A donor in a parabolic well and a perpendicular magnetic field

The confinement has ω_z = 4, and B = 1 lies along z. In effective atomic units and without spin, H = ½(p + A)² + 8z² − 1/r, with A = (−½y, ½x, 0). Enclose E, the lowest level with L_z = m = 0 and even parity under z → −z, in the 3D continuum.

Bounds, including intermediate ones, are rounded outwards (lower ones down, upper ones up). Gaps and percentages come from the printed numbers.

In this sector H = H₀ − 1/r with H₀ = ½p² + 0.125ρ² + 8z², where ρ² = x² + y². Its transverse frequency is 0.5. Its spectrum in the sector starts at E₀ = 0.5 + 0.5·4 = 2.5.

Dropping the harmonic terms leaves the Coulomb level n = 1, so E ≥ −1/2. By the diamagnetic inequality, 0.25(p + A)² − 1/r ≥ −0.5/0.5. The rest of H is at least 1.664, so E ≥ 0.664. Giving 0.26p² to the attraction puts its level n = 1 at −0.5/0.52. Then H₀ − 0.26p² starts at 2.5·√0.48 ≥ 1.732. Together, E ≥ 0.770. From above, the trial function e^(−λr) with nℓ = 1s has ⟨H⟩ = 0.5λ² − λ + 8.25/λ², and λ = 2.3 gives E ≤ 1.905.

To prove E ≥ ε, show that H − ε has no negative eigenvalue. For a share t of the kinetic energy, write H − ε = [t(p² + λ²)/2 − 1/r] + W. The bracket is diagonal in the Sturmians, which are Coulomb functions with the common exponent λ and ⟨1/r⟩ = 1. Its entries are tλn − 1, with n = radial nodes + ℓ + 1, so only the first few are negative. If W ≥ 0, then W ≥ WP(PWP)⁻¹PW for any projector P (Aronszajn), and with P on a few Sturmians that leaves a finite matrix. For one function φ, with w = ⟨s, Wφ⟩ on each Sturmian s, the determinant changes sign, so that one negative eigenvalue is lifted, if ⟨φ, Wφ⟩ + Σw²/(tλn − 1) < 0. Sturmians left out of a table have w = 0.

Take t = 0.256, λ = 3 and ε = 0.99. Then H₀ − 0.128p² starts at 2.5·√0.744 ≥ 2.1563. That is at least ε + tλ²/2 = 2.142, so W ≥ 0. For the single Sturmian φ with nℓ = 1s,
  Wφ = [2.232/r − 5.49 + 0.125ρ² + 8z²]φ.
The table has each operator's element between s and φ at λ = 1. By scaling, w is their sum with the weights −5.49/3 = −1.83, 0.125/3³ ≈ 0.0046296 and 8/3³ ≈ 0.29630, plus 2.232 for s = φ.
s (nℓ) | overlap | ρ² | z² | w | tλn − 1 | w²/(tλn − 1)
1s | 1 | 2 | 1 | 0.7076 | −0.232 | −2.158
2s | −√2/2 | −3√2 | −3√2/2 | 0.6458 | 0.536 | 0.7781
3s | 0 | 2√3 | √3 | 0.5292 | 1.304 | 0.2148
3d | 0 | −√6 | √6 | 0.7144 | 1.304 | 0.3914
4s | 0 | −1 | −1/2 | −0.1528 | 2.072 | 0.01127
4d | 0 | 1 | −1 | −0.2917 | 2.072 | 0.04107
The last column and ⟨φ, Wφ⟩ = 0.7076 add up to −0.014 < 0. That lifts the bracket's only negative entry, so E ≥ 0.99.

A mixture φ = Σ c·s does better, at t = 0.24, λ = 3 and ε = 1.06. Then H₀ − 0.12p² starts at 2.5·√0.76 ≥ 2.1794. That covers ε + tλ²/2 = 2.14. With ⟨X⟩ for ⟨s, Xφ⟩ at λ = 3,
  w = ⟨s, Wφ⟩ = 2.28·n·c − 5.56⟨1⟩ + 0.125⟨ρ²⟩ + 8⟨z²⟩.
s (nℓ) | c | ⟨1⟩ | ⟨ρ²⟩ | ⟨z²⟩ | w | tλn − 1 | w²/(tλn − 1)
1s | 20 | 7.609 | 2.072 | 0.9001 | 10.75 | −0.28 | −412.7
2s | −4 | −6.9725 | −4.8117 | −1.9247 | 4.528 | 0.44 | 46.60
3s | −1 | 0.6330 | 4.289 | 1.359 | 1.049 | 1.16 | 0.95
3d | −1 | −1.000 | −3.314 | 1.759 | 12.38 | 1.16 | 132.1
4s | 0 | 0.5774 | −1.091 | 0.1348 | −2.268 | 1.88 | 2.736
4d | 0 | 0.4082 | 1.943 | −0.03763 | −2.328 | 1.88 | 2.883
5s | 0 | 0 | −0.4762 | −0.5424 | −4.399 | 2.6 | 7.443
5d | 0 | 0 | −0.1568 | −0.8615 | −6.912 | 2.6 | 18.38
5g | 0 | 0 | 0.6506 | −0.6506 | −5.123 | 2.6 | 10.09
6s | 0 | 0 | 0.2249 | 0.1680 | 1.372 | 3.32 | 0.57
6d | 0 | 0 | −0.09700 | 0.3049 | 2.427 | 3.32 | 1.8
6g | 0 | 0 | −0.2057 | 0.2057 | 1.620 | 3.32 | 0.79
Here Σ cw = 183.5 and the last column sums to −188.4. Their total is negative, so E ≥ 1.06.

Now P takes all Sturmians with n ≤ N. The upper bound is Rayleigh–Ritz's in the same shells, with its own λ, and both are checked in interval arithmetic.
N | functions | λ | t | lower | upper | gap/binding | seconds, given λ
1 | 1 | 2.9 | 0.27 | 1.00 | 1.91 | 0.67 | 0.008
2 | 2 | 4 | 0.16 | 1.01 | 1.67 | 0.49 | 0.008
3 | 4 | 3.5 | 0.188 | 1.095 | 1.27 | 0.13 | 0.009
5 | 9 | 4 | 0.1467 | 1.134 | 1.170 | 0.027 | 0.01
7 | 16 | 4 | 0.1457 | 1.1449 | 1.1523 | 0.0055 | 0.01
10 | 30 | 4 | 0.1454 | 1.14751 | 1.14853 | 7.5e-4 | 0.02
14 | 56 | 5 | 0.09811 | 1.147741 | 1.147791 | 3.7e-5 | 0.03
20 | 110 | 6 | 0.07016 | 1.1477548 | 1.14775624 | 1.1e-6 | 0.09
28 | 210 | 6 | 0.07 | 1.147755929 | 1.147755941 | 8.9e-9 | 0.06
The binding energy obeys 1.352244059 ≤ E₀ − E ≤ 1.352244071, and relative gaps use its lower end. The earlier lower bounds fall short of the best upper one by 122% (free atom), 36% (diamagnetic inequality), 28% (shared kinetic energy), 12% (one-function projection) and 6.5% (mixture).

Keeping only the lowest angular momenta, at N = 14 and the same λ, with t searched afresh:
max ℓ | its weight in ψ at N = 28 (uncertified) | lower | upper
0 | 0.8993 | 1.03 | 1.62
2 | 0.0886 | 1.127 | 1.233
4 | 0.0104 | 1.1436 | 1.166
6 | 0.0014 | 1.14690 | 1.1515
8 | 2.2e-4 | 1.14757 | 1.14853

The best Ritz function's moments (uncertified), with the first trial's in brackets, are ⟨1/r⟩ ≈ 1.71 (2.30), ⟨ρ²⟩ ≈ 0.780 (0.378) and ⟨z²⟩ ≈ 0.113 (0.189).

Other levels, bounded the same way:
sector | level | lower | upper | level − E ≥ | ≤
m = 0, odd in z | 1 | 5.5332 | 5.5333 | 4.3854 | 4.3856
m = −1, even in z | 1 | 1.8387 | 1.8388 | 0.6909 | 0.6911
m = −1, odd in z | 1 | 5.8950 | 5.8951 | 4.7472 | 4.7474

Varying B:
B | E₀ | binding at least | at most
0.35 | 2.175 | 1.1222 | 1.1223
0.7 | 2.35 | 1.2547 | 1.2548
1 | 2.5 | 1.3522 | 1.3523
1.4 | 2.7 | 1.4655 | 1.4656